The hyperfine ground state of an organic radical with 21 nuclei

A spin 1/2, S₁, has H = Σ A S₁·I (model values, MHz) with 1 × ¹³C (I = 1/2, A = 30), 9 × ¹H (I = 1/2, A = 24), 3 × ²H (I = 1, A = 1), 2 × ¹H (I = 1/2, A = −2), 3 × ¹H (I = 1/2, A = −3) and 3 × ¹H (I = 1/2, A = −6). Bound the lowest energy E₀.

Bounds are rounded outwards (lower ones down, upper ones up), term by term in the sums for δ. Errors come from the printed bounds.

E₀ is at least the sum of the minima of H's parts, and for spins a ≤ b a dot product lies between −a(b+1) and ab. Nucleus by nucleus, E₀ ≥ −30×(1/2)×(1/2 + 1) − 9×24×(1/2)×(1/2 + 1) − 3×1×(1/2)×(1 + 1) − 2×2×(1/2)×(1/2) − 3×3×(1/2)×(1/2) − 3×6×(1/2)×(1/2) = −195.25.

Call the groups' total spins S₂ to S₇. A star of bonds has no sign problem, so by Perron–Frobenius the ground state has each at its largest size, K = 1/2 for S₂, 9×1/2 = 9/2 for S₃, 3×1 = 3 for S₄, 2×1/2 = 1 for S₅, 3×1/2 = 3/2 for S₆ and 3×1/2 = 3/2 for S₇. Lieb–Mattis gives its total spin, S = |1/2 + 9/2 + 3 − 1 − 3/2 − 3/2 − 1/2| = 7/2. The collinear state gives E₀ ≤ −(1/2)×(30×1/2 + 24×9/2 + 1×3 + 2×1 + 3×3/2 + 6×3/2) = −70.75, and group by group E₀ ≥ −30×(1/2)×(1/2 + 1) − 24×(1/2)×(9/2 + 1) − 1×(1/2)×(3 + 1) − 2×(1/2)×1 − 3×(1/2)×(3/2) − 6×(1/2)×(3/2) = −98.25.

Slice the couplings into nested layers, each with one coupling to a sum of spins S(…):
  6 S₁·S₂ ≥ −6×(1/2)×(1/2 + 1) = −4.5
  23 S₁·S(2,3) ≥ −23×(1/2)×(5 + 1) = −69
  S₁·S(2,3,4) ≥ −1×(1/2)×(8 + 1) = −4.5
  −2 S₁·S₅ ≥ −2×(1/2)×1 = −1
  −3 S₁·S₆ ≥ −3×(1/2)×(3/2) = −2.25
  −6 S₁·S₇ ≥ −6×(1/2)×(3/2) = −4.5
So E₀ ≥ −85.75.

The negative couplings give at least −7.75, and the positive ones can be treated better. For spin 1/2 and A > 0 the ground state has every group up and the central spin down, mixed with single flip-flops. Its energy is −ΣAK/2 − δ, where the secular equation reads δ = Σ A²K/(2ΣAK + 2δ − A). Here 2ΣAK = 252 and A²K = 30²×1/2 = 450, 24²×9/2 = 2592, 1²×3 = 3. The right side falls with δ, so upper and lower bounds alternate, starting from half the largest A:
  δ ≤ 15 gives δ ≥ 450/252 + 2592/258 + 3/281 ≥ 1.78 + 10.04 + 0.01 = 11.83
  δ ≥ 11.83 gives δ ≤ 450/245.66 + 2592/251.66 + 3/274.66 ≤ 1.84 + 10.3 + 0.02 = 12.16
  δ ≤ 12.16 gives δ ≥ 450/246.32 + 2592/252.32 + 3/275.32 ≥ 1.826 + 10.272 + 0.01 = 12.108
  δ ≥ 12.108 gives δ ≤ 450/246.216 + 2592/252.216 + 3/275.216 ≤ 1.828 + 10.277 + 0.011 = 12.116
So E₀ ≥ −7.75 − (252/4 + 12.116) = −82.866.

From above, couple spins of sizes a and b to c (a ⊗ b → c), step by step. In a coupled state Sᵢ acts as gᵢS(X) (projection theorem), with g = 1 at first. Joining X to Y adds the energy G times the product S(X)·S(Y), where G = Σ A gᵢgⱼ over the bonds between them:
  Align S(1,7) to 2: g = 1/4 for spin 1/2 and 3/4 for spin 3/2, inner bonds −6×0.75 = −4.5.
  Align S(2,3) to 5: g = 1/10 for spin 1/2 and 9/10 for spin 9/2.
  Align S(5,6) to 5/2: g = 2/5 for spin 1 and 3/5 for spin 3/2.
  S(1,7) with S(2,3), 2 ⊗ 5 → 3: product (12 − 6 − 30)/2 = −12, G = 30×(1/10)×(1/4) + 24×(1/4)×(9/10) = 6.15, energy −73.8; g scales by (6 − 12)/12 = −1/2 and 3/2.
  S(1,2,3,7) with S₄, 3 ⊗ 3 → 6: product (42 − 12 − 12)/2 = 9, G = 1×(−1/8) = −0.125, energy −1.125; g scales by 1/2 and 1/2.
  S(1,2,3,4,7) with S(5,6), 6 ⊗ 5/2 → 7/2: product (15.75 − 42 − 8.75)/2 = −17.5, G = −2×(−1/16)×(2/5) − 3×(−1/16)×(3/5) = 0.1625, energy −91/32.
So E₀ ≤ −4.5 − 73.8 − 1.125 − 91/32 < −82.268, with S = 7/2.

Diagonalizing 934 states certifies −82.635 ≤ E₀ ≤ −82.634 MHz. Measured from the upper end, and relative to the 11.884 that it gains below the collinear state, the errors are 948% for nuclei, 131% for groups, 26% for layers, 2.0% for δ and 3.1% for the coupled state. At total Sᶻ = 7/2, ⟨Sᶻ⟩ ≈ −0.329 for S₁, 0.381 for S₂, 3.475 for S₃, 2.866 for S₄, −0.743 for S₅, −1.093 for S₆ and −1.056 for S₇, which add up to it apart from rounding.